A Peierls distortion of the spinless t–V model on a chain with four-rings and eight sites per cell at n = 3/8

Spinless fermions move on an infinite one-dimensional lattice with sites A, B, C, D, E, F, G and L in each cell. Each cell's bonds, with the far end's cell offset in brackets, are of four types:
  α: A–C, B–C, E–G, F–G
  β: A–F, E–B(1)
  γ: C–D, G–L
  δ: C–G, G–C(1)
Coordination numbers are 2 for A, B, E and F, 5 for C and G, and 1 for D and L.

  H = Σ_bonds [−t T_ij + V n_i n_j],

with T_ij = c†_i c_j + h.c. and n_i = c†_i c_i. Here t = 1 and V = 0.5. There are n = 3/8 fermions per site, or 3 per cell, and e is the ground-state energy per site. A static distortion multiplies t by 1 + u on A–C and F–G, and by 1 − u on B–C and E–G, at an elastic cost Ku² per site, with |u| ≤ 1. For which K does the minimum of Φ = e(u) + Ku² provably lie at u ≠ 0, and where?

Bounds on e, Φ and |u| are rounded outwards (lower ones down, upper ones up), and the limits on K down. Gaps come from the printed numbers.

Lower bounds come from Anderson's argument. In a symmetry-averaged state equivalent terms have equal means, so one cell of H − μ Σ n_i has the same mean as any cluster operator h with the same total coefficient for each type of term. That mean is at least the lowest level of h over all particle numbers, or the sum of these if several clusters share h. The equivalent sites are A ~ B ~ E ~ F, C ~ G and D ~ L. At u ≠ 0 only the symmetries that keep the distortion count, so some types split. The coefficients are optimized on the sites A0 B0 C0 D0 F0 G0 (I) and E0 G0 L0 B1 C1 D1 (II), and then on A0 C0 D0 E0 F0 G0 L0 A1 B1 C1 D1 F1 G1, in 3 s a point. Sites are named by position, so B1 is site B of cell 1. Upper bounds are from matrix-product states of bond dimension up to 56. The gap between the two is given relative to the energy 0.6140 that the undistorted trial state gains over uncorrelated sites, filled at random. At u = 0 these have energy 0.0879.

At u = 0, with sites numbered from 1 as listed, the coefficients on six sites, at μ = −0.25, round to
  h on I = −0.73 T_13 − 0.34 T_23 − 0.17 T_56 − 0.4 T_15 − 0.56 T_34 − 0.53 T_36 + 0.43 n_1 n_3 + 0.43 n_2 n_3 + 0.13 n_5 n_6 + 0.39 n_1 n_5 + 0.28 n_3 n_4 + 0.33 n_3 n_6 + 0.06 n_1 − 0.14 n_2 + 0.13 n_5 + 0.19 n_3 − 0.22 n_6 − 0.04 n_4.
  h on II = −2.76(T_12 + T_45)/2 − 1.6 T_14 − 1.44(T_23 + T_56)/2 − 1.47 T_25 + 1.01(n_1 n_2 + n_4 n_5)/2 + 0.61 n_1 n_4 + 0.72(n_2 n_3 + n_5 n_6)/2 + 0.67 n_2 n_5 + 0.95(n_1 + n_4)/2 + 0.53(n_2 + n_5)/2 + 0.54(n_3 + n_6)/2.
With 0, 1, 2, … fermions the lowest levels are about 0.00, −1.11, −1.224, −1.220, −1.223, −0.41, 1.97 on I; 0.00, −2.64, −2.695, −2.693, −1.45, 0.35, 5.03 on II. The proved minima give e ≥ [−1.2245 − 2.6946 − 0.25 × 3]/8 ≥ −0.5837. A separate certificate, not shown, has less rounded coefficients, and its own minima over all particle numbers give −0.5834.

At u = 0.5, the coefficients on six sites, at μ = −0.37, round to
  h on I = −2.42 T_13 − 0.58 T_56 − T_15 − 0.82 T_34 − T_36 + 1.32 n_1 n_3 − 0.32 n_5 n_6 + 0.5 n_1 n_5 + 0.28 n_2 n_3 + 0.71 n_3 n_4 + 0.5 n_3 n_6 + 0.79 n_1 − 0.05 n_5 − 0.12 n_2 + 0.94 n_3 − 0.25 n_6 + 0.32 n_4.
  h on II = −(T_12 + T_45)/2 − 1.18(T_23 + T_56)/2 − T_14 − T_25 + 0.72(n_1 n_2 + n_4 n_5)/2 + 0.29(n_2 n_3 + n_5 n_6)/2 + 0.5 n_1 n_4 + 0.5 n_2 n_5 + 0.86(n_1 + n_4)/2 + 0.05(n_2 + n_5)/2 + 0.42(n_3 + n_6)/2.
The levels are about 0.00, −2.316, −2.341, −2.344, −2.29, −1.32, 4.62 on I; 0.00, −1.46, −1.694, −1.695, −1.03, 0.60, 3.34 on II. The proved minima give e ≥ [−2.3438 − 1.6946 − 0.37 × 3]/8 ≥ −0.6436. A separate certificate with less rounded coefficients gives −0.6433.

The table's other lower bounds, including all those on 13 sites, come from separate certificates that are not shown. Unless stated otherwise, what follows uses the better lower bound in each row.
u | lower bound, 6 sites | lower bound, 13 sites | upper bound | gap
0 | −0.5834 | −0.5341 | −0.5261 | 1.3%
0.1 | −0.5936 | −0.5351 | – | –
0.2 | −0.6030 | −0.5402 | −0.5356 | 0.75%
0.3 | −0.6145 | −0.5486 | −0.5439 | 0.77%
0.4 | −0.6279 | −0.5588 | −0.5540 | 0.78%
0.5 | −0.6433 | −0.5705 | −0.5658 | 0.77%
0.6 | −0.6603 | −0.5837 | −0.5792 | 0.73%
0.8 | −0.6986 | −0.6144 | −0.6104 | 0.65%
1 | −0.7414 | −0.6503 | – | –

The lattice distorts if some trial state has Φ below the lower bound at u = 0:
  u = 0.2: (−0.5341 + 0.5356)/0.2² proves it for K < 0.037
  u = 0.3: (−0.5341 + 0.5439)/0.3² proves it for K < 0.108
  u = 0.4: (−0.5341 + 0.5540)/0.4² proves it for K < 0.124
  u = 0.5: (−0.5341 + 0.5658)/0.5² proves it for K < 0.126
  u = 0.6: (−0.5341 + 0.5792)/0.6² proves it for K < 0.125
  u = 0.8: (−0.5341 + 0.6104)/0.8² proves it for K < 0.119
So u ≠ 0 for every K < 0.126. The bound from six sites would reach K < 0.042. If the trial energy at u = 0 were exact, the limit would be 0.237.

A symmetry reverses u, and e is concave in u since H is linear in it. So between grid points e lies above the chords of the lower bounds. At K = 0.1 the best trial state has Φ ≤ −0.6104 + 0.1 × 0.8² ≤ −0.5464.
range of u | slope of the chord | Φ is at least | verdict
0 to 0.1 | −0.01 | −0.5344 | excluded
0.1 to 0.2 | −0.051 | −0.5362 | excluded
0.2 to 0.3 | −0.084 | −0.5396 | excluded
0.3 to 0.4 | −0.102 | −0.5428 | excluded
0.4 to 0.5 | −0.117 | −0.5455 | excluded
0.5 to 0.6 | −0.132 | −0.5477 | possible
0.6 to 0.8 | −0.1535 | −0.5506 | possible
0.8 to 1 | −0.1795 | −0.5514 | possible
Solving for the crossings, and rounding outwards, leaves 0.53 ≤ |u| ≤ 1.

At K = 0.07, u = 0.8 gives Φ ≤ −0.5656, which leaves 0.71 ≤ |u| ≤ 1. At K = 0.2, u = 0.2 gives Φ ≤ −0.5276, which leaves |u| ≤ 0.39. At K = 0.6, u = 0 gives Φ ≤ −0.5261, which leaves |u| ≤ 0.14.